Raising a lower bound a few operators at a time: one Ca–N σ bond and two unpaired electrons of CaN⁺ at 3.30 Å

CaN⁺, with its nuclei 3.30 Å apart along z. We keep 4 electrons in 4 atom-centred combinations of ROHF/def2-TZVP orbitals of the triplet, and freeze the other 22. They are 1 = s(Ca), 2 = p(N→Ca), 3 = px(N), 4 = py(N).

Let a_p and b_p remove an up and a down electron from orbital p, and E_pq = a_p†a_q + b_p†b_q. Then H = Σ h_pq E_pq + ½ Σ (pq|rs) (E_pq E_rs − δ_qr E_ps) is defined by these rounded integrals, with h_pq = h_qp and (pq|rs) = (qp|rs) = (rs|pq). Any others are set to zero. That can drop small repulsion integrals, apart from their mean field, which we add to h. With that and the rounding, this H is only a model of the active space. Energies are in millihartree.
h11 = −1015, h22 = −2080, h33 = −2073, h44 = −2073, h12 = −42
(11|11) = 255, (11|22) = 218, (11|33) = 203, (11|44) = 203, (22|22) = 665, (22|33) = 601, (22|44) = 601, (33|33) = 687, (33|44) = 618, (44|44) = 687
(12|12) = 7, (13|13) = 2, (14|14) = 2, (23|23) = 37, (24|24) = 37, (34|34) = 34
(11|12) = 11, (22|12) = −9, (33|12) = −12, (44|12) = −12

E₀ is the lowest energy of this finite-basis H for N↑ = 3 up and N↓ = 1 down electrons. Write u_p = a_p†a_p and d_p = b_p†b_p for the occupations. ⟨H⟩ is linear in the moments, the expectation values of normal-ordered products, which make up the reduced density matrices (RDMs). As H is real, we can take the state to be real, so that a product and its adjoint have the same moment. Minimizing ⟨H⟩ over all values of the moments that meet a chosen set of necessary conditions is a semidefinite program, and gives a lower bound (the variational 2-RDM method, or bootstrap).

The N-representability conditions that we impose are:
- Sum rules: ⟨(N↑ − 3)X⟩ = ⟨(N↓ − 1)X⟩ = 0, where X is 1, a_p†a_q or b_p†b_q.
- Box bounds: a product of occupations has a moment between 0 and 1, and any other moment is within ±0.5.
- ⟨A†A⟩ ≥ 0 for each single operator A that is a product of one or two creators or annihilators.
- The square O†O has ⟨O†O⟩ ≥ 0 for every real combination O of the operators in a chosen basis, so that their moment matrix ⟨A†B⟩ is positive semidefinite. It has a block for each way of changing N↑ and N↓: a†a (with b†b and 1), a†b, b†a, aa, ba, bb, a†a†, a†b†, b†b†, a, b, a† and b†. Complete blocks give the P (pair), Q (hole pair) and G (particle–hole) conditions.

This H is small enough to diagonalize, so we do that first. To make a trial state, we take the main kets of the exact lowest state, and optimize and round their amplitudes. This trial state, which we don't normalize, gives an upper bound. In its kets, pq creates the singlet pair a_p†b_q† + a_q†b_p†, pp creates a_p†b_p†, and a lone p creates a_p†.
ψ = 100|12 3 4⟩ + 51|22 3 4⟩ + 24|23 1 4⟩ − 24|24 1 3⟩ + 19|11 3 4⟩
Its energy is U ≈ −4948.963, and its correlation energy, counted from the determinant of its most occupied natural orbitals, is 60. The orbitals hold 0.87, 1.13, 1.00 and 1.00 electrons. By the gap we mean U minus the lower bound, and by a gain or loss a rise or fall of the lower bound. We also solve with complete blocks beforehand, and use that bound and E₀ to judge our progress and decide when to stop.

We start with these operators in the basis:
Complete blocks: b†a, a†a†, b†b†
The bound is then −5231.8.

At each step we look for single operators or small groups that would rule out the current minimizer, and shortlist them, mainly by cheap estimates that use ψ. We try each candidate by solving again, and keep the one that raises the bound most per operator. Those that we show or work through are picked afterwards: the winner, and a sample that favours large gains and violations. Choices are made before rounding, and ties or very near ties are broken arbitrarily. Gains, losses and computed bounds follow from the rounded gaps, so a very small gain or loss shows as zero. Moments, matrix entries, weights and other diagnostics are each rounded from unrounded values, so they can disagree in the last digits, or show as zero when small. Numbers are computed in floating point unless they are called proved. Proved bounds are rounded outwards, and the windows between them come from the printed numbers, as do percentages. By the minimizer we mean the optimal moments, taken near their analytic centre if they aren't unique.

The dual solution is a certificate: it writes ⟨H⟩ as the bound plus nonnegative terms, such as weighted squares. A term's slack is its value in ψ, so the slacks add up to the gap and show where the bound, or ψ, falls short. In a tight certificate, an operator's square can therefore have a large weight only if the operator nearly annihilates ψ. A certificate's split into squares isn't unique, so squares that we quote in different places can come from different splits.

Step 1. The gap is 282.8. We try 22 candidates, and show 8.
Slack in each block or other part of the certificate, leaving out any that rounds to zero: box bounds 215, single operators 18, b†a 50.
(a) The minimizer has ⟨a2†b2†b3a3⟩ = −0.5 (0.00 in ψ; coefficient 74 in ⟨H⟩, counting every term with this moment), ⟨a2†b2†b4a4⟩ = −0.5 (0.00 in ψ; coefficient 74 in ⟨H⟩), ⟨a3†b3†b4a4⟩ = −0.5 (0.00 in ψ; coefficient 68 in ⟨H⟩), ⟨u2d2⟩ = 0, ⟨u3d3⟩ = 0 and ⟨u4d4⟩ = 0. For O = b2a2 + b3a3 + b4a4,
⟨O†O⟩ = ⟨u2d2⟩ + ⟨u3d3⟩ + ⟨u4d4⟩ + 2⟨a2†b2†b3a3⟩ + 2⟨a2†b2†b4a4⟩ + 2⟨a3†b3†b4a4⟩ = 0.00 + 0.00 + 0.00 − 1.00 − 1.00 − 1.00 = −3.00, against 0.15 in ψ.
Adding b2a2, b3a3 and b4a4 would constrain ⟨a2†b2†b3a3⟩, ⟨a2†b2†b4a4⟩ and ⟨a3†b3†b4a4⟩, whose box-bound terms have slack 36 + 36 + 20 = 92. They gain 100.9.
(b) The minimizer has ⟨a2†b2†b3a3⟩ = −0.5 (0.00 in ψ; coefficient 74 in ⟨H⟩) and ⟨a2†b2†b4a4⟩ = −0.5 (0.00 in ψ; coefficient 74 in ⟨H⟩). For A = a2†b2†, B = a3†b3† and C = a4†b4†,
⟨A†A⟩ = 1 − ⟨u2⟩ − ⟨d2⟩ + ⟨u2d2⟩ = 0
⟨A†B⟩ = ⟨a2†b2†b3a3⟩ = −0.5, ⟨B†B⟩ = 1 − ⟨u3⟩ − ⟨d3⟩ + ⟨u3d3⟩ = 0
⟨A†C⟩ = ⟨a2†b2†b4a4⟩ = −0.5, ⟨B†C⟩ = ⟨a3†b3†b4a4⟩ = −0.5, ⟨C†C⟩ = 1 − ⟨u4⟩ − ⟨d4⟩ + ⟨u4d4⟩ = 0
So O = A + B + C has ⟨O†O⟩ = −3.0, against 0.02 in ψ.
Adding a2†b2†, a3†b3† and a4†b4† would constrain ⟨a2†b2†b3a3⟩, ⟨a2†b2†b4a4⟩ and ⟨a3†b3†b4a4⟩, whose box-bound terms have slack 36 + 36 + 20 = 92. They gain 100.9.
(c) The minimizer has ⟨d2⟩ = 0.00 (0.32 in ψ), ⟨d3⟩ = 0.25, ⟨u2d3⟩ = 0.25 and ⟨u3d2⟩ = 0.00. For O = a2†b3 − a3†b2,
⟨O†O⟩ = [⟨d3⟩ − ⟨u2d3⟩] + [⟨d2⟩ − ⟨u3d2⟩] + 2⟨a2†b2†b3a3⟩ = 0.00 + 0.00 − 1.00 = −1.00, against 0 in ψ.
Adding a2†b3 and a3†b2 would constrain ⟨a2†b2†b3a3⟩, whose box-bound term has slack 36. They gain 36.4.
Gains from other candidates: a2†a4 and b2†b4 → 24.9; a2†b4 and a4†b2 → 36.4; a3†b4 and a4†b3 → 29.3; b1a2, b2a2 and b4a4 → 44.7; a3†b3† and a4†b4† → 29.3.
We keep b2a2, b3a3 and b4a4. The new certificate has b2a2 in the square of b2a2 + 0.87 b3a3 + 0.87 b4a4, with weight 42, and its cross terms with b2a2 supply all of the coefficient 74 of ⟨a2†b2†b4a4⟩ in ⟨H⟩.

Step 2. The gap is 181.9. We try 22 candidates, and show 14.
Terms with most slack, taking at most one from each block: 71(0.5 + ⟨a3†b4†b3a4⟩) has 33; 70(0.5 + ⟨a2†b3†b2a3⟩) has 30.
(a) The minimizer has ⟨u3⟩ = 0.56 (0.97 in ψ), ⟨u3a1†a2⟩ = 0.5 (0.27 in ψ; coefficient −24 in ⟨H⟩), ⟨u1u3⟩ = 0.44 and ⟨u2u3⟩ = 0.56. For O = a2†a3 + 0.9 a1†a3,
⟨O†O⟩ = [⟨u3⟩ − ⟨u2u3⟩] + 0.81[⟨u3⟩ − ⟨u1u3⟩] − 1.8⟨u3a1†a2⟩ = 0.00 + 0.10 − 0.90 = −0.80, against 0.30 in ψ.
Adding a1†a3 and a2†a3 would constrain ⟨u3a1†a2⟩, whose box-bound term has slack 8. They gain 30.8.
(b) The minimizer has ⟨u1⟩ = 0.89 (0.25 in ψ), ⟨a1†a2⟩ = 0.5 (0.27 in ψ; coefficient −84 in ⟨H⟩) and ⟨u2⟩ = 1 (0.82 in ψ). For O = a2† + 0.9 a1†,
⟨O†O⟩ = [1 − ⟨u2⟩] + 0.81[1 − ⟨u1⟩] − 1.8⟨a1†a2⟩ = 0.00 + 0.09 − 0.90 = −0.81, against 0.30 in ψ.
Adding a1† and a2† would constrain ⟨a1†a2⟩, whose box-bound term has slack 8. They gain 30.8.
(c) The minimizer has ⟨a2†b4†b2a4⟩ = −0.5 (−0.07 in ψ; coefficient 74 in ⟨H⟩), ⟨d4⟩ = 0.44 (0.03 in ψ), ⟨u4⟩ = 0.56, ⟨d2⟩ = 0, ⟨u2d4⟩ = 0.44 and ⟨u4d2⟩ = 0. For O = a2†b4† + 0.6 a4†b2†,
⟨O†O⟩ = [1 − ⟨u2⟩ − ⟨d4⟩ + ⟨u2d4⟩] + 0.36[1 − ⟨u4⟩ − ⟨d2⟩ + ⟨u4d2⟩] + 1.2⟨a2†b4†b2a4⟩ = 0.00 + 0.16 − 0.60 = −0.44, against 0.11 in ψ.
Adding a2†b4† and a4†b2† would constrain ⟨a2†b4†b2a4⟩, whose box-bound term has slack 30. They gain 25.3.
Gains from other candidates: a1†a4 and a2†a4 → 30.8; a2†a3 and b2†b3 → 25.3; a4†a2 and b4†b2 → 24.4; a2†b2 and a3†b3 → 25.3; b1a1 → 4.5; b2a1 → 3.4; a1†b1† and a1†b2† → 19.2; a1†b1†, a1†b2† and a2†b1† → 41.4; a1†b1† and a2†b1† → 18.7; a1†b1†, a2†b1† and a3†b3† → 18.8; a2†b3† and a3†b2† → 25.3.
We keep a1†a3 and a2†a3.

Step 3. The gap is 151.1. We try 22 candidates, and show 9.
Slack by part: box bounds 98, single operators 11, a†a 12, b†a 23, ba 7.
(a) The minimizer has ⟨a1†b1†b3a3⟩ = −0.25 (0.00 in ψ; coefficient 4 in ⟨H⟩), ⟨u1d1⟩ = 0 and ⟨u3d3⟩ = 0. For O = b1a1 + b3a3,
⟨O†O⟩ = ⟨u1d1⟩ + ⟨u3d3⟩ + 2⟨a1†b1†b3a3⟩ = 0.00 + 0.00 − 0.50 = −0.50, against 0.021 in ψ.
Adding b1a1 gains 1.5. The new minimizer satisfies this square mainly by moving ⟨a1†b1†b3a3⟩ from −0.25 to 0.
(b) The minimizer has ⟨a2†b3†b2a3⟩ = −0.5 (−0.07 in ψ; coefficient 74 in ⟨H⟩), ⟨u3⟩ = 0.93, ⟨d3⟩ = 0.07, ⟨u2u3⟩ = 0.64 and ⟨d2d3⟩ = 0. For O = b2†b3 + 0.8 a2†a3,
⟨O†O⟩ = [⟨d3⟩ − ⟨d2d3⟩] + 0.64[⟨u3⟩ − ⟨u2u3⟩] + 1.6⟨a2†b3†b2a3⟩ = 0.07 + 0.19 − 0.80 = −0.54, against 0.032 in ψ.
Adding b2†b3 would constrain ⟨a2†b3†b2a3⟩, whose box-bound term has slack 30. It gains 23.0.
(c) The minimizer has ⟨u1⟩ = 0.44 (0.25 in ψ), ⟨d1⟩ = 0.56, ⟨d2⟩ = 0.29, ⟨u1d2⟩ = 0.29, ⟨b1†b2⟩ = 0.39 and ⟨u1b1†b2⟩ = −0.01. For O = a1†b1† + 0.5 a1†b2†,
⟨O†O⟩ = [1 − ⟨u1⟩ − ⟨d1⟩ + ⟨u1d1⟩] + 0.25[1 − ⟨u1⟩ − ⟨d2⟩ + ⟨u1d2⟩] + [⟨u1b1†b2⟩ − ⟨b1†b2⟩] = 0.00 + 0.14 − 0.40 = −0.26, against less than 0.001 in ψ.
Adding a1†b1† and a1†b2† gains 10.5.
Gains from other candidates: a1†b1 and a2†b1 → 1.4; a1†b2, a2†b2 and a4†b4 → 22.7; a2†b2 and a4†b4 → 22.6; a3†b3 and a4†b4 → 21.2; b2a1 → 2.5; a3†b4† and a4†b3† → 21.2.
We keep b2†b3, which moves an electron from px(N) to p(N→Ca).

Step 4. The gap is 128.1. We try 22 candidates, and show 8.
Terms with most slack: 70(0.5 + ⟨a3†b4†b3a4⟩) has 32; 71(0.5 + ⟨a2†b4†b2a4⟩) has 30.
(a) The minimizer has ⟨a1†b2†b3a3⟩ = 0.40 (0.00 in ψ; coefficient 0 in ⟨H⟩), ⟨u1d2⟩ = 0.29 and ⟨u3d3⟩ = 0. For O = b3a3 − 0.7 b2a1,
⟨O†O⟩ = ⟨u3d3⟩ + 0.49⟨u1d2⟩ − 1.4⟨a1†b2†b3a3⟩ = 0.00 + 0.14 − 0.56 = −0.42, against 0.079 in ψ.
Adding b2a1 gains 3.8. The new minimizer satisfies this square mainly by moving ⟨a1†b2†b3a3⟩ from 0.40 to −0.02.
(b) The minimizer has ⟨a2†b4†b2a4⟩ = −0.5 (−0.07 in ψ; coefficient 74 in ⟨H⟩), ⟨u2⟩ = 0.71, ⟨u4⟩ = 0.90, ⟨d2⟩ = 0.29, ⟨d4⟩ = 0.10, ⟨u2d4⟩ = 0.10 and ⟨u4d2⟩ = 0.29. For O = a4†b2† + 0.8 a2†b4†,
⟨O†O⟩ = [1 − ⟨u4⟩ − ⟨d2⟩ + ⟨u4d2⟩] + 0.64[1 − ⟨u2⟩ − ⟨d4⟩ + ⟨u2d4⟩] + 1.6⟨a2†b4†b2a4⟩ = 0.10 + 0.19 − 0.80 = −0.51, against 0.032 in ψ.
Adding a2†b4† and a4†b2† would constrain ⟨a2†b4†b2a4⟩, whose box-bound term has slack 30. They gain 19.6.
(c) The minimizer has ⟨a3†b4†b3a4⟩ = −0.5 (−0.03 in ψ; coefficient 68 in ⟨H⟩) and ⟨a2†b4†b2a4⟩ = −0.5 (−0.07 in ψ; coefficient 74 in ⟨H⟩). For A = a4†b4, B = a1†b2, C = a3†b3 and D = a2†b2,
⟨A†A⟩ = ⟨d4⟩ − ⟨u4d4⟩ = 0.10
⟨A†B⟩ = −⟨a1†b4†b2a4⟩ = 0.15, ⟨B†B⟩ = ⟨d2⟩ − ⟨u1d2⟩ = 0
⟨A†C⟩ = −⟨a3†b4†b3a4⟩ = 0.5, ⟨B†C⟩ = −⟨a1†b3†b2a3⟩ = −0.27, ⟨C†C⟩ = ⟨d3⟩ − ⟨u3d3⟩ = 0.16
⟨A†D⟩ = −⟨a2†b4†b2a4⟩ = 0.5, ⟨B†D⟩ = −⟨d2a1†a2⟩ = −0.15, ⟨C†D⟩ = −⟨a2†b3†b2a3⟩ = 0.21, ⟨D†D⟩ = ⟨d2⟩ − ⟨u2d2⟩ = 0.29
So O = A − 0.7B − 0.7C − 0.5D has ⟨O†O⟩ = −1.4, against 0.02 in ψ.
Adding a1†b2, a2†b2, a3†b3 and a4†b4 would constrain ⟨a3†b4†b3a4⟩ and ⟨a2†b4†b2a4⟩, whose box-bound terms have slack 32 + 30 = 62. They gain 47.7.
Gains from other candidates: a2†a4 and b2†b4 → 19.6; b3†b1 → 0.9; a3†b3 and a4†b4 → 18.9; b1a1 → 2.7; a3†b4† and a4†b3† → 18.9.
We keep a1†b2, a2†b2, a3†b3 and a4†b4. The new certificate has a2†b2 in the square of a4†b4 − 0.57 a3†b3 − 0.56 a2†b2 − 0.05 a1†b2, with weight 63, and its cross terms with a2†b2 supply 71 of the coefficient 74 of ⟨a2†b4†b2a4⟩ in ⟨H⟩.

Step 5. The gap is 80.4. We try 22 candidates, and show 10.
Terms with most slack: the square of a1†b2 + 0.19 a4†b4 + 0.14 a3†b3 − 0.1 a2†b2 with weight 127 has 18; the square of a2†a3 + 0.62 a1†a3 + 0.6 b2†b3 with weight 93 has 10.
(a) The minimizer has ⟨d1⟩ = 0.09 (0.62 in ψ), ⟨a1†b1†b2a2⟩ = −0.20 (0.06 in ψ; coefficient 14 in ⟨H⟩), ⟨d2⟩ = 0.24, ⟨u1d2⟩ = 0.22 and ⟨u2d1⟩ = 0.09. For O = a2†b1 − 0.9 a1†b2,
⟨O†O⟩ = [⟨d1⟩ − ⟨u2d1⟩] + 0.81[⟨d2⟩ − ⟨u1d2⟩] + 1.8⟨a1†b1†b2a2⟩ = 0.00 + 0.02 − 0.36 = −0.34, against 0.25 in ψ.
Adding a2†b1 gains 2.6.
(b) The minimizer has ⟨u3b1†b2⟩ = 0.5 (0.36 in ψ; coefficient −24 in ⟨H⟩), ⟨u3⟩ = 0.67 (0.97 in ψ) and ⟨d1d2⟩ = 0. For O = b2†b1 − 0.9 u3 + 0.7 b1†b2,
⟨O†O⟩ = [⟨d1⟩ − ⟨d1d2⟩] + 0.81⟨u3⟩ + 0.49[⟨d2⟩ − ⟨d1d2⟩] − 3.06⟨u3b1†b2⟩ = 0.09 + 0.54 + 0.12 − 1.53 = −0.78, against 0.45 in ψ.
Adding u3, b1†b2 and b2†b1 gains 13.2, though none of them helps alone.
(c) The minimizer has ⟨u1b1†b2⟩ = −0.10 (0.06 in ψ; coefficient 22 in ⟨H⟩), ⟨b1†b2⟩ = 0.47 (0.36 in ψ; coefficient −84 in ⟨H⟩) and ⟨u1d1⟩ = 0. For O = a1†b2 − 0.9 a1†b1,
⟨O†O⟩ = [⟨d2⟩ − ⟨u1d2⟩] + 0.81[⟨d1⟩ − ⟨u1d1⟩] − 1.8[⟨b1†b2⟩ − ⟨u1b1†b2⟩] = 0.02 + 0.07 − 1.03 = −0.94, against 0.090 in ψ.
Adding a1†b1 gains 20.8.
Gains from other candidates: u2 and b2†b1 → 3.2; b1a1 → 4.8; b1a2 → 9.8; a1†b1† and a2†b1† → 14.6; a1†b1†, a2†b1† and a3†b3† → 16.6; a1†b1†, a2†b1† and a4†b4† → 16.6; b1 and b2 → 8.5.
We keep a1†b1, which flips the spin in s(Ca). The operator a1†b1 − 1.5 a1†b2 takes an electron from the antibonding combination of s(Ca) and p(N→Ca), φ1 − 1.5φ2 (where φ_p is orbital p), which holds only 0.07 down electrons. So its square averages to only 0.033 in ψ, against 0.59 for a1†b1 alone. The new certificate has a1†b1 in the square of a1†b2 − 0.24 a1†b1 + 0.09 a3†b3 + 0.09 a4†b4 + …, with weight 92, and its cross terms with a1†b1 supply −44 of the coefficient −84 of ⟨b1†b2⟩ in ⟨H⟩.

If a square averages to −v at the minimizer, forcing it up to zero should raise the bound by about kv²/2, where k is its stiffness. A new operator often gains more than that, since it allows other squares too. One extra solve gives the stiffness of every square: 1/k = gᵀ(∇²Φ)⁻¹g, where g is the gradient of that average with respect to the independent moments, and Φ = −μ Σ log det is the interior-point solver's barrier, summed over the blocks and scalar inequalities, at the central path's point with μ = gap/200. These estimates can be a poor guide, so we leave them out at steps where box bounds account for much of the gap.

Step 6. The gap is 59.6. We try 22 candidates, and show 9.
Terms with most slack: the square of a2†a3 + 0.69 a1†a3 + 0.66 b2†b3 with weight 79 has 12; the square of a1†b2 + 0.22 a3†b3 − 0.21 a2†b2 + 0.2 a4†b4 + … with weight 107 has 12; the square of b2†b3† + 0.88 b1†b3† with weight 18 has 5.
(a) The minimizer has ⟨d1a1†a2⟩ = −0.5 (0.11 in ψ; coefficient 22 in ⟨H⟩), ⟨u1⟩ = 0.82 (0.25 in ψ), ⟨u2⟩ = 0.73, ⟨d1⟩ = 0.16, ⟨u1d1⟩ = 0, ⟨u2d1⟩ = 0.16 and ⟨a1†a2⟩ = 0.16. For O = a1†b1† + 0.8 a2†b1†,
⟨O†O⟩ = [1 − ⟨u1⟩ − ⟨d1⟩ + ⟨u1d1⟩] + 0.64[1 − ⟨u2⟩ − ⟨d1⟩ + ⟨u2d1⟩] + 1.6[⟨d1a1†a2⟩ − ⟨a1†a2⟩] = 0.02 + 0.17 − 1.06 = −0.87, against 0.005 in ψ.
Adding a1†b1† and a2†b1† would give the enlarged matrix the lowest eigenvalue −0.53, whose eigenvector's square has stiffness 230, which suggests a gain of 32. They gain 15.3.
(b) For O = a2†b1 − 0.9 a1†b1,
⟨O†O⟩ = [⟨d1⟩ − ⟨u2d1⟩] + 0.81[⟨d1⟩ − ⟨u1d1⟩] + 1.8⟨d1a1†a2⟩ = 0.00 + 0.13 − 0.90 = −0.77, against 0.71 in ψ.
Adding a2†b1 would give eigenvalue −0.69 and stiffness 160, so we expect 38. It gains 21.9.
(c) The minimizer has ⟨a1†b1†b2a2⟩ = 0.33 (0.06 in ψ; coefficient 14 in ⟨H⟩), ⟨d2⟩ = 0.28, ⟨u1u2⟩ = 0.56, ⟨d1d2⟩ = 0 and ⟨b1†b2⟩ = 0.50. For O = d1 + 0.8 a2†a1 − 0.8 b1†b2,
⟨O†O⟩ = ⟨d1⟩ + 0.64[⟨u1⟩ − ⟨u1u2⟩] + 0.64[⟨d2⟩ − ⟨d1d2⟩] + 1.6⟨d1a1†a2⟩ − 1.6⟨b1†b2⟩ − 1.28⟨a1†b1†b2a2⟩ = 0.16 + 0.17 + 0.18 − 0.80 − 0.80 − 0.42 = −1.51, against 0.46 in ψ.
Adding a2†a1, d1 and b1†b2 would give eigenvalue −0.67 and stiffness 88, so we expect 20. They gain 15.9, though none of them helps alone.
Gains from other candidates: a3†a1 → 1.7; d1 and b1†b2 → 13.6; b3†b2 → 1.6; a1†b4 and a4†b1 → 2.0; b1a1 → 7.0; b1 and b2 → 13.6.
We keep a2†b1, which moves an electron from s(Ca) to p(N→Ca) and flips its spin.

Step 7. The gap is 37.7. We try 22 candidates, and show 8.
(a) The minimizer has ⟨u2b1†b2⟩ = 0.49 (0.30 in ψ; coefficient −18 in ⟨H⟩), ⟨u2d1⟩ = 0.25 (0.59 in ψ) and ⟨u2d2⟩ = 0.02 (0.15 in ψ). For O = b2a2 − 0.8 b1a2,
⟨O†O⟩ = ⟨u2d2⟩ + 0.64⟨u2d1⟩ − 1.6⟨u2b1†b2⟩ = 0.02 + 0.16 − 0.78 = −0.60, against 0.050 in ψ.
Adding b1a2 would give eigenvalue −0.40 and stiffness 57, so we expect 4.6. It gains 18.3.
(b) The minimizer has ⟨d1⟩ = 0.25 (0.62 in ψ), ⟨b1†b2⟩ = 0.5 (0.36 in ψ; coefficient −84 in ⟨H⟩), ⟨d2⟩ = 0.25 and ⟨d1d2⟩ = 0. For O = b2†b1 − d2,
⟨O†O⟩ = [⟨d1⟩ − ⟨d1d2⟩] + ⟨d2⟩ − 2⟨b1†b2⟩ = 0.25 + 0.25 − 1.00 = −0.50, against 0.21 in ψ.
Adding b2†b1 and d2 would give eigenvalue −0.25 and stiffness 740, so we expect 23. They gain 9.4, though neither helps alone.
(c) The minimizer has ⟨a1†b2†b3a3⟩ = 0.273 (0.00 in ψ; coefficient 0 in ⟨H⟩), ⟨u3⟩ = 0.75 (0.97 in ψ), ⟨u1u3⟩ = 0.48 (0.22 in ψ), ⟨u2u3⟩ = 0.52, ⟨d2d3⟩ = 0, ⟨u3a1†a2⟩ = 0.20 and ⟨a2†b2†b3a3⟩ = −0.01. For O = a1†a3 − 0.8 b3†b2 + 0.6 a2†a3,
⟨O†O⟩ = [⟨u3⟩ − ⟨u1u3⟩] + 0.64[⟨d2⟩ − ⟨d2d3⟩] + 0.36[⟨u3⟩ − ⟨u2u3⟩] − 1.6⟨a1†b2†b3a3⟩ − 1.2⟨u3a1†a2⟩ − 0.96⟨a2†b2†b3a3⟩ = 0.270 + 0.160 + 0.083 − 0.437 − 0.240 + 0.010 = −0.154, against 0.69 in ψ.
Adding b3†b2 would give eigenvalue −0.081 and stiffness 16, so we expect 0.1. It gains 0.0.
Gains from other candidates: b3†b1 → 0.8; a1†b4 and a4†b1 → 1.9; b1a1 → 3.8; a1†b1†, a3†b3† and a4†b4† → 3.9; b1 and b2 → 9.4.
We keep b1a2, which takes a pair from s(Ca) and p(N→Ca). The operator b1a2 − 1.5 b2a2 takes an electron from the antibonding combination of s(Ca) and p(N→Ca), φ1 − 1.5φ2, which holds only 0.07 down electrons. So its square averages to only 0.033 in ψ, against 0.59 for b1a2 alone. The new certificate has b1a2 in the square of b2a2 − 0.46 b1a2 + …, with weight 56.

Step 8. The gap is 19.44. We try 22 candidates, and show 8.
Slack by part: a†a 7.8, a†b 3.7, b†a 4.1, ba 3.8.
Terms with most slack: the square of a2†a3 + 0.62 b2†b3 + 0.57 a1†a3 with weight 87 has 7.8; the square of b4a4 + b3a3 + 0.76 b2a2 − 0.06 b1a2 with weight 60 has 3.8.
(a) The minimizer has ⟨a1†b1†b3a3⟩ = −0.40 (0.00 in ψ; coefficient 4 in ⟨H⟩) and ⟨u1⟩ = 0.48 (0.25 in ψ). For A = a1†b1†, B = a3†b3† and C = a2†b1†,
⟨A†A⟩ = 1 − ⟨u1⟩ − ⟨d1⟩ + ⟨u1d1⟩ = 0.09
⟨A†B⟩ = ⟨a1†b1†b3a3⟩ = −0.40, ⟨B†B⟩ = 1 − ⟨u3⟩ − ⟨d3⟩ + ⟨u3d3⟩ = 0
⟨A†C⟩ = −⟨a1†a2⟩ + ⟨d1a1†a2⟩ = −0.32, ⟨B†C⟩ = ⟨a2†b1†b3a3⟩ = −0.08, ⟨C†C⟩ = 1 − ⟨u2⟩ − ⟨d1⟩ + ⟨u2d1⟩ = 0.26
So O = A + 0.9B + 0.6C has ⟨O†O⟩ = −1.0, against 0.02 in ψ.
Adding a1†b1†, a2†b1† and a3†b3† would give eigenvalue −0.47 and stiffness 88, so we expect 10. They gain 15.21.
(b) The minimizer has ⟨u1⟩ = 0.48 (0.25 in ψ), ⟨d1a1†a2⟩ = 0.01 (0.11 in ψ; coefficient 22 in ⟨H⟩), ⟨a1†a2⟩ = 0.34 (0.27 in ψ; coefficient −84 in ⟨H⟩), ⟨u2⟩ = 0.74, ⟨d1⟩ = 0.43, ⟨u1d1⟩ = 0.00 and ⟨u2d1⟩ = 0.43. For O = a1†b1† + 0.8 a2†b1†,
⟨O†O⟩ = [1 − ⟨u1⟩ − ⟨d1⟩ + ⟨u1d1⟩] + 0.64[1 − ⟨u2⟩ − ⟨d1⟩ + ⟨u2d1⟩] + 1.6[⟨d1a1†a2⟩ − ⟨a1†a2⟩] = 0.09 + 0.17 − 0.53 = −0.27, against 0.005 in ψ.
Adding a1†b1† and a2†b1† would give eigenvalue −0.16 and stiffness 1100, so we expect 14. They gain 12.93.
Gains from other candidates: b1†b3 → 0.02; b3†b1 → 1.87; a1†b3 and a3†b1 → 1.45; b1a1 → 2.98; a1†b2† and a2†b2† → 5.05; a2†b2† and a3†b3† → 0.71.
We keep a1†b1† and a2†b1†.

Step 9. The gap is 6.51. We try 22 candidates, and show 9.
Slack by part: a†a 0.2, a†b 0.3, b†a 2.8, ba 3.1, a†b† 0.1.
(a) The minimizer has ⟨a1†b1†b4a4⟩ = −0.33 (0.00 in ψ; coefficient 4 in ⟨H⟩), ⟨u1⟩ = 0.34, ⟨d4⟩ = 0.07, ⟨u1u4⟩ = 0.28 and ⟨d1d4⟩ = 0. For O = a4†a1 + b1†b4,
⟨O†O⟩ = [⟨u1⟩ − ⟨u1u4⟩] + [⟨d4⟩ − ⟨d1d4⟩] + 2⟨a1†b1†b4a4⟩ = 0.06 + 0.07 − 0.66 = −0.53, against 0.068 in ψ.
Adding a4†a1 and b1†b4 would give eigenvalue −0.26 and stiffness 110, so we expect 3.7. They gain 0.94, though neither helps alone.
(b) The minimizer has ⟨a1†b1†b3a3⟩ = −0.33 (0.00 in ψ; coefficient 4 in ⟨H⟩), ⟨u3⟩ = 0.94, ⟨d1⟩ = 0.51, ⟨d3⟩ = 0.07, ⟨u1d1⟩ = 0.01 and ⟨u3d3⟩ = 0.01. For O = a3†b3† + 0.8 a1†b1†,
⟨O†O⟩ = [1 − ⟨u3⟩ − ⟨d3⟩ + ⟨u3d3⟩] + 0.64[1 − ⟨u1⟩ − ⟨d1⟩ + ⟨u1d1⟩] + 1.6⟨a1†b1†b3a3⟩ = 0.00 + 0.10 − 0.53 = −0.43, against 0.10 in ψ.
Adding a3†b3† would give eigenvalue −0.32 and stiffness 130, so we expect 6.7, except that a gain can't exceed the gap. It gains 2.28.
(c) The minimizer has ⟨u4d4⟩ = 0.01. For O = b1a1 + b4a4,
⟨O†O⟩ = ⟨u1d1⟩ + ⟨u4d4⟩ + 2⟨a1†b1†b4a4⟩ = 0.01 + 0.01 − 0.66 = −0.64, against 0.021 in ψ.
Adding b1a1 would give eigenvalue −0.45 and stiffness 85, so we expect 8.6, except that a gain can't exceed the gap. It gains 2.38.
Gains from other candidates: a4†a1, b1†b4 and b2†b4 → 0.94; a4†a1 and b2†b4 → 0.00; b3†b1 → 1.15; a1†b4 and a4†b1 → 1.20; a1†b2† → 2.19; a4†b4† → 1.69.
We keep b1a1, which takes a pair from s(Ca).

Step 10. The gap is 4.13. We try 22 candidates.
Slack by part: a†a 0.10, a†b 0.10, b†a 0.94, ba 2.98, a†b† 0.01.
Terms with most slack: the square of b3a3 + b4a4 + 0.3 b2a2 + 0.1 b1a2 + … with weight 74 has 3.0; the square of b1†a2 − 0.86 b2†a1 + 0.68 b2†a2 − 0.53 b1†a1 + … with weight 6.4 has 0.9.
The off-diagonal moments that lower the minimizer's energy most, relative to ψ, are ⟨a2†b2†b3a3⟩ = −0.04 (0.00 in ψ; coefficient 74 in ⟨H⟩), ⟨a1†b2†b1a2⟩ = 0.08 (0.31 in ψ; coefficient 14 in ⟨H⟩), ⟨a2†b2†b4a4⟩ = −0.04 (0.00 in ψ; coefficient 74 in ⟨H⟩) and ⟨d3a1†a2⟩ = 0.06 (0.00 in ψ; coefficient −24 in ⟨H⟩).
As a check, we then solve for each operator not yet in block a†a, with these gains: the constant → 0.00; u1 → 0.00; a1†a2 → 0.00; a1†a4 → 0.00; a2†a1 → 0.00; u2 → 0.00; a2†a4 → 0.00; a3†a1 → 0.00; a3†a2 → 1.11; u3 → 0.00; a3†a4 → 0.00; a4†a1 → 0.00; a4†a2 → 0.00; a4†a3 → 0.00; u4 → 0.00; d1 → 0.00; b1†b2 → 0.00; b1†b3 → 0.00; b1†b4 → 0.00; b2†b1 → 0.00; d2 → 0.00; b2†b4 → 0.00; b3†b1 → 0.18; b3†b2 → 0.00; d3 → 0.00; b3†b4 → 0.00; b4†b1 → 0.00; b4†b2 → 0.00; b4†b3 → 0.00; d4 → 0.00.
And for each not yet in block a†b†: a1†b2† → 1.72; a1†b3† → 0.00; a1†b4† → 0.00; a2†b2† → 0.17; a2†b3† → 0.00; a2†b4† → 0.00; a3†b1† → 0.00; a3†b2† → 0.00; a3†b3† → 1.54; a3†b4† → 0.00; a4†b1† → 0.00; a4†b2† → 0.00; a4†b3† → 0.00; a4†b4† → 0.89.
The best of these is also the best of our candidates. We keep a1†b2†, which puts a pair into s(Ca) and p(N→Ca). The new certificate has a1†b2† in the square of a1†b1† + 0.7 a2†b1† + 0.17 a1†b2†, with weight 111, and its cross terms with a1†b2† supply −37 of the coefficient −84 of ⟨b1†b2⟩ in ⟨H⟩.

Step 11. The gap is 2.414. We try 16 candidates, and show 8.
(a) The minimizer has ⟨a2†b2†b3a3⟩ = −0.033 (0.000 in ψ; coefficient 74 in ⟨H⟩), ⟨u2⟩ = 0.810, ⟨u3⟩ = 0.97, ⟨d3⟩ = 0.038, ⟨u2u3⟩ = 0.778, ⟨d2d3⟩ = 0 and ⟨a2†b3†b2a3⟩ = −0.071. For O = b2†b3 + 0.8 a3†a2 + 0.4 a2†a3,
⟨O†O⟩ = [⟨d3⟩ − ⟨d2d3⟩] + 0.64[⟨u2⟩ − ⟨u2u3⟩] + 0.16[⟨u3⟩ − ⟨u2u3⟩] + 1.6⟨a2†b2†b3a3⟩ + 0.8⟨a2†b3†b2a3⟩ = 0.038 + 0.020 + 0.031 − 0.053 − 0.057 = −0.021, against 0.026 in ψ.
Adding a3†a2 would give eigenvalue −0.013 and stiffness 2500, so we expect 0.21. It gains 0.466.
(b) The minimizer has ⟨a2†b1†b3a3⟩ = −0.06 (0.00 in ψ; coefficient 0 in ⟨H⟩). For A = a3†b3†, B = a2†b1† and C = a1†b1†,
⟨A†A⟩ = 1 − ⟨u3⟩ − ⟨d3⟩ + ⟨u3d3⟩ = 0
⟨A†B⟩ = ⟨a2†b1†b3a3⟩ = −0.061, ⟨B†B⟩ = 1 − ⟨u2⟩ − ⟨d1⟩ + ⟨u2d1⟩ = 0.17
⟨A†C⟩ = ⟨a1†b1†b3a3⟩ = −0.01, ⟨B†C⟩ = −⟨a1†a2⟩ + ⟨d1a1†a2⟩ = −0.17, ⟨C†C⟩ = 1 − ⟨u1⟩ − ⟨d1⟩ + ⟨u1d1⟩ = 0.17
So O = A + 0.7B + 0.6C has ⟨O†O⟩ = −0.10, against 0.002 in ψ.
Adding a3†b3† would give eigenvalue −0.054 and stiffness 62, so we expect 0.090. It gains 0.959.
Gains from other candidates: a3†a2 and b1†b3 → 0.736; a1†b4 and a4†b2 → 0.000; a2†b3 and a3†b1 → 0.965; a2†b3, a3†b1 and a3†b2 → 0.965; b2a1 → 0.000; a4†b4† → 0.959.
We keep a3†b3†, which puts a pair into px(N).

Step 12. The gap is 1.455. We try 16 candidates.
Terms with most slack: the square of b4a4 + 0.2 b3a3 + 0.16 b2a2 + 0.05 b1a2 + … with weight 153 has 1.44.
As a check, we then solve for each operator not yet in block a†b†, with these gains: a1†b3† → 0.000; a1†b4† → 0.000; a2†b2† → 0.009; a2†b3† → 0.000; a2†b4† → 0.000; a3†b1† → 0.000; a3†b2† → 0.000; a3†b4† → 0.000; a4†b1† → 0.000; a4†b2† → 0.000; a4†b3† → 0.000; a4†b4† → 1.454.
The same check in block a†a gives only gains that round to zero.
The best of these is also the best of our candidates. We keep a4†b4†, which puts a pair into py(N).

With 19 operators added, the bound is −4948.964 and the gap is 0.001. We stop here, because little is left to gain in this way.

Completing every block, which gives all of P, Q and G, would leave a gap of 0.001. Adding the T1 and T2 conditions as well, ⟨O†O + OO†⟩ ≥ 0 for every cubic O, would leave 0.001.

A cheaper search takes the candidate with the highest score per operator at each step, without trying the others. Let −v be the lowest eigenvalue that the candidate's block would have at the minimizer, and s the average in ψ of that eigenvector's square. From the same start, each score picks up to 13 operators, and stops sooner if it finds no candidate that fits. These are its picks, and the gap after each:
By the violation v: b2a2, b3a3 and b4a4 → 181.9; b1a1 → 177.4; b1a2 → 164.9; a1†b1† and a2†b1† → 119.7; a1†b2† → 111.0; a3†b3 and a4†b4 → 79.9; a2†b2 → 35.0; a1†b1 → 30.1; a2†b2† → 3.72.
By the relative violation v/(v + s): a3†a4 and b3†b4 → 265.3; a4†a3 → 256.6; b4†b3 → 251.8; a1†b3 and a2†b3 → 249.5; a3†b1 → 236.3; a3†b2 → 212.2; a1†b4 and a2†b4 → 203.0; a4†b1 → 190.8; a4†b2 → 167.8.
By their product v²/(v + s): a2†b2†, a3†b3† and a4†b4† → 181.9; a1†b1† → 177.4; a1†b2† → 156.6; a2†b1† → 124.4; a3†b3 and a4†b4 → 99.5; a2†b2 → 56.1; a1†b2 → 31.6; a1†b1 → 26.94; a2†b1 → 23.84.
The search above left 19.44 after 13 operators.

For a proof in whole numbers, we take the conditions that we chose, and leave out operators or split blocks wherever that loses little. We then search for whole numbers near their sum-of-squares certificate for 10⟨H⟩, by lattice reduction and simulated annealing. Each Gram matrix Z below is given by its lower triangle. It is positive semidefinite, since in Gaussian elimination every pivot is positive, and so Σ Z_AB ⟨A†B⟩ ≥ 0.

a2†b1: 3051
a3†b3: 0 1060
a4†b4: 0 −340 1060
a2†b2: −550 −370 −370 487
a1†b2: 298 0 0 −30 271
a1†b1: 146 −20 −20 −14 −101 65
Pivots: 3051, 1060, 951, 7.6, 168, 0.19

b1a1: 1149
b2a2: 368 893
b3a3: −125 370 616
b4a4: −140 370 236 614
b1a2: −404 −520 −159 −159 339
Pivots: 1149, 775, 385, 375, 0.08

a1†b1†: 1056
a3†b3†: 145 717
a4†b4†: 160 104 717
a2†b1†: 780 159 159 653
a1†b2†: 129 0 0 56 36
Pivots: 1056, 697, 683, 71, 0.05

Single squares, with |O|² = O†O: 1975|a4†b1|² + 1975|a3†b1|² + 404|a2†b4|² + 404|a2†b3|² + 555|a1†b4|² + 555|a1†b3|² + 300|a3†a4†|²
Sum rules: (N↑ − 3)(−14173 − 760 u1 − 240 a1†a2 + 2870 u2 + 2770 u3 + 2770 u4 + 4005 d1 − 240 b1†b2 + 6010 d2 + 6180 d3 + 6180 d4) + (N↓ − 1)(−3492 − 3595 u1 − 240 a1†a2 + 234 u2 − 2052 d1 − 240 b1†b2 + 1590 d2 + 1627 d3 + 1632 d4)
Subtract the averages of all these from 10⟨H⟩. For example, these coefficients of 10⟨H⟩ split as follows:
⟨a1†a2⟩: −840 = −1560 (a†b†) + 720 (sum rules)
⟨b1†b2⟩: −840 = −1302 (a†b) − 258 (a†b†) + 720 (sum rules)
⟨u3a1†a2⟩: −240 = −240 (sum rules)
⟨u4a1†a2⟩: −240 = −240 (sum rules)
⟨u3b1†b2⟩: −240 = −240 (sum rules)
⟨u4b1†b2⟩: −240 = −240 (sum rules)
The remainder is −49490 + 417⟨u3d3⟩ + 419⟨u4d4⟩ + 2572⟨d1d2⟩ + 2435⟨d1d3⟩ + 2430⟨d1d4⟩ + 2423⟨d2d3⟩ + 2418⟨d2d4⟩ + 2581⟨d3d4⟩, which by the box bounds is at least −49490.
So E₀ ≥ −49490/10. The computed bound was −4948.964, so this shorter proof gives up 0.036.

With the trial state, we have proved −4949.000 ≤ E₀ ≤ −4948.962, a window of 0.038, or 0.063% of ψ's correlation energy. Our earlier diagonalization gave E₀ ≈ −4948.964, so the lower bound is off by 0.036 and the upper by 0.002.